Casimir bounds for a Heisenberg magnet on an infinite decorated chain of five sites per cell

Site i has spin sᵢ and spin vector Sᵢ (ħ = 1). H is the sum of h over all shifts of the site numbers by multiples of 5. Enclose the ground-state energy per cell, e₀, for
  (a) h = 5S₁·S₂ + 3S₁·S₃ + 3S₂·S₄ + 5S₃·S₅ + 3S₄·S₆ + 3S₄·S₇, with all spins 1/2
  (b) h = 2S₁·S₂ + 2S₁·S₃ + S₂·S₄ + 2S₃·S₅ + S₄·S₆ + 2S₄·S₇, with all spins 1
  (c) h = 5S₁·S₂ + S₁·S₃ + 5S₂·S₄ + 3S₃·S₅ + 5S₄·S₆ + 3S₄·S₇, with spin 2 on sites 1, 2 and 5; 3/2 on site 3; 1 on site 4

Bounds are rounded outwards (lower ones down, upper ones up). Percentages come from the rounded numbers as printed.

(a) Giving each term its own lowest eigenvalue, e₀ ≥ −33/2. Larger blocks can do better, and the addition of angular momenta solves some of them. Translates of a term count as the same term.

If the spins of two groups of sites add up to p ≥ q, the scalar product of their spin vectors is at least −q(p + 1). Allowing stars (a site with some of its neighbours), write h as the sum of the left sides in
  (9/2)S₃·S₅ ≥ −(9/2)·(1/2)·(3/2) = −27/8
  (5/2)S₆·(S₄ + S₇ + S₈) ≥ −(5/2)·(1/2)·(5/2) = −25/8
  (5/2)S₇·(S₄ + S₆ + S₉) ≥ −25/8
  (1/2)S₃·(S₁ + S₅) ≥ −(1/2)·(1/2)·2 = −1/2
  (1/2)S₄·(S₂ + S₆ + S₇) ≥ −(1/2)·(1/2)·(5/2) = −5/8
The shared terms add up: 9/2 + 1/2 = 5 for S₃·S₅; 5/2 + 1/2 = 3 for S₄·S₆, S₁·S₃, S₄·S₇, S₂·S₄; 5/2 + 5/2 = 5 for S₁·S₂. So e₀ ≥ −43/4 = −10.75.

Over all pairs of a group with total spin S, Σ Sᵢ·Sⱼ = [S(S+1) − Σ sᵢ(sᵢ+1)]/2. Allowing fully connected groups, write h as the sum of the left sides in
  2S₃·S₅ ≥ −2·(1/2)·(3/2) = −3/2
  (5/2)S₂·(S₁ + S₄) ≥ −(5/2)·(1/2)·2 = −5/2
  3S₃·(S₁ + S₅) ≥ −3·(1/2)·2 = −3
  (1/2)S₄·(S₂ + S₆ + S₇) ≥ −5/8
  (5/2)[S₄·S₆ + S₄·S₇ + S₆·S₇] ≥ (5/2)(3/4 − 3·(3/4))/2 = −15/8
Here 2 + 3 = 5 for S₃·S₅; 5/2 + 5/2 = 5 for S₁·S₂; 5/2 + 1/2 = 3 for S₂·S₄; 1/2 + 5/2 = 3 for S₄·S₆, S₄·S₇. So e₀ ≥ −19/2 = −9.5.

For an upper bound, take the state, repeated every ten sites, with
  S₁₁ + S₁₄ (spin 1) and S₉ + S₁₂ (spin 1) coupled to spin 0, with scalar product −2
  the singlets S₃·S₅ = S₆·S₇ = S₈·S₁₀ = −3/4
In a group of sites at its largest spin p, Sᵢ acts as sᵢ/p times the group's spin, and an inner bond gives sᵢsⱼ. A bond between separate factors of the state gives ⟨Sᵢᶻ⟩⟨Sⱼᶻ⟩. Two cells give e₀ ≤ [5·(−1/2) + 3·(−1/2) + 5·(−3/4) + 5·(−3/4) + 5·(−3/4) + 3·(−1/2) + 3·(1/4)]/2 = −8.

Hence −9.5 ≤ e₀ ≤ −8, a gap of 19% of the trial energy's depth below the spectrum's mean (at 0). A ring of 10 sites gives −8.602 (uncertified).

(b) Term by term, e₀ ≥ −20.

Allowing stars, write h as the sum of the left sides in
  (1/2)S₃·S₅ ≥ −(1/2)·1·2 = −1
  (1/2)S₆·(S₄ + S₇ + S₈) ≥ −(1/2)·1·4 = −2
  (1/2)S₇·(S₄ + S₆) ≥ −(1/2)·1·3 = −3/2
  S₇·(S₄ + S₆ + S₉) ≥ −1·4 = −4
  (3/2)S₃·(S₁ + S₅) ≥ −(3/2)·1·3 = −9/2
  (1/2)S₄·(S₆ + S₇) ≥ −3/2
Here 1/2 + 3/2 = 2 for S₃·S₅, S₁·S₃; 1/2 + 1/2 = 1 for S₄·S₆; 1/2 + 1/2 + 1 = 2 for S₁·S₂; 1/2 + 1 + 1/2 = 2 for S₄·S₇. So e₀ ≥ −29/2 = −14.5.

Allowing fully connected groups, write h as the sum of the left sides in
  S₇·(S₄ + S₆ + S₉) ≥ −4
  2S₃·(S₁ + S₅) ≥ −2·1·3 = −6
  S₄·S₆ + S₄·S₇ + S₆·S₇ ≥ (0 − 3·2)/2 = −3
Here 1 + 1 = 2 for S₄·S₇, S₁·S₂. So e₀ ≥ −13.

For an upper bound, take the state, repeated every five sites, with
  S₁ + S₅ (spin 2) and S₃ coupled to spin 1 up, with scalar product −3 and ⟨S₁ᶻ⟩ = ⟨S₅ᶻ⟩ = 3/4, ⟨S₃ᶻ⟩ = −1/2
  the singlet S₄·S₇ = −2
The moments follow from a rule: if spins p and q are coupled to total spin S with Sᶻ = S, the first has the mean z component [S(S+1) + p(p+1) − q(q+1)]/(2S + 2). This gives ⟨h⟩ = 2·(−3/2) + 2·(−3/2) + 2·(−2) = −10.

Hence −13 ≤ e₀ ≤ −10, a gap of 30% of the trial energy's depth below the spectrum's mean (at 0).

(c) Term by term, e₀ ≥ −87.

Allowing stars, write h as the sum of the left sides in
  3S₃·S₅ ≥ −3·(3/2)·3 = −27/2
  (3/2)S₆·(S₄ + S₇) ≥ −(3/2)·2·4 = −12
  S₆·(S₄ + S₇ + S₈) ≥ −2·(11/2) = −11
  2S₂·(S₁ + S₄) ≥ −2·2·4 = −16
  (1/2)S₇·(S₄ + S₆ + S₉) ≥ −(1/2)·2·5 = −5
  (5/2)S₄·(S₂ + S₆ + S₇) ≥ −(5/2)·1·7 = −35/2
Here 3/2 + 1 + 5/2 = 5 for S₄·S₆; 3/2 + 1 + 2 + 1/2 = 5 for S₁·S₂; 2 + 1/2 + 5/2 = 5 for S₂·S₄; 1/2 + 5/2 = 3 for S₄·S₇. So e₀ ≥ −75.

Allowing fully connected groups, write h as the sum of the left sides in
  S₂·S₄ ≥ −1·3 = −3
  2S₃·S₅ ≥ −2·(3/2)·3 = −9
  2S₂·(S₁ + S₄) ≥ −16
  S₃·(S₁ + S₅) ≥ −(3/2)·5 = −15/2
  2S₄·(S₂ + S₆) ≥ −2·1·5 = −10
  3[S₄·S₆ + S₄·S₇ + S₆·S₇] ≥ 3(0 − 2 − 2·6)/2 = −21
Here 1 + 2 + 2 = 5 for S₂·S₄; 2 + 1 = 3 for S₃·S₅; 2 + 3 = 5 for S₁·S₂, S₄·S₆. So e₀ ≥ −133/2 = −66.5.

For an upper bound, take the state, repeated every ten sites, with
  S₁ + S₄ (spin 3) and S₂ coupled to spin 1 up, with scalar product −8 and ⟨S₁ᶻ⟩ = 4/3, ⟨S₂ᶻ⟩ = −1, ⟨S₄ᶻ⟩ = 2/3
  S₁₀ and S₈ coupled to spin 1/2 down, with scalar product −9/2 and ⟨S₈ᶻ⟩ = 1/2, ⟨S₁₀ᶻ⟩ = −1
  S₅ and S₃ coupled to spin 1/2 up, with scalar product −9/2 and ⟨S₃ᶻ⟩ = −1/2, ⟨S₅ᶻ⟩ = 1
  S₇ and S₆ + S₉ (spin 3) coupled to spin 1 down, with scalar product −8 and ⟨S₆ᶻ⟩ = −4/3, ⟨S₇ᶻ⟩ = 1, ⟨S₉ᶻ⟩ = −2/3
Two cells give e₀ ≤ [5·(−16/3) + (4/3)·(−1/2) + 5·(−8/3) + 3·(−9/2) + 5·(2/3)·(−4/3) + 3·(2/3) + 5·(−16/3) + (−4/3)·(1/2) + 5·(−8/3) + 3·(−9/2) + 5·(−2/3)·(4/3) + 3·(−2/3)·(−1)]/2 = −1019/18 ≤ −56.6111.

Hence −66.5 ≤ e₀ ≤ −56.6111, a gap of 17% of the trial energy's depth below the spectrum's mean (at 0).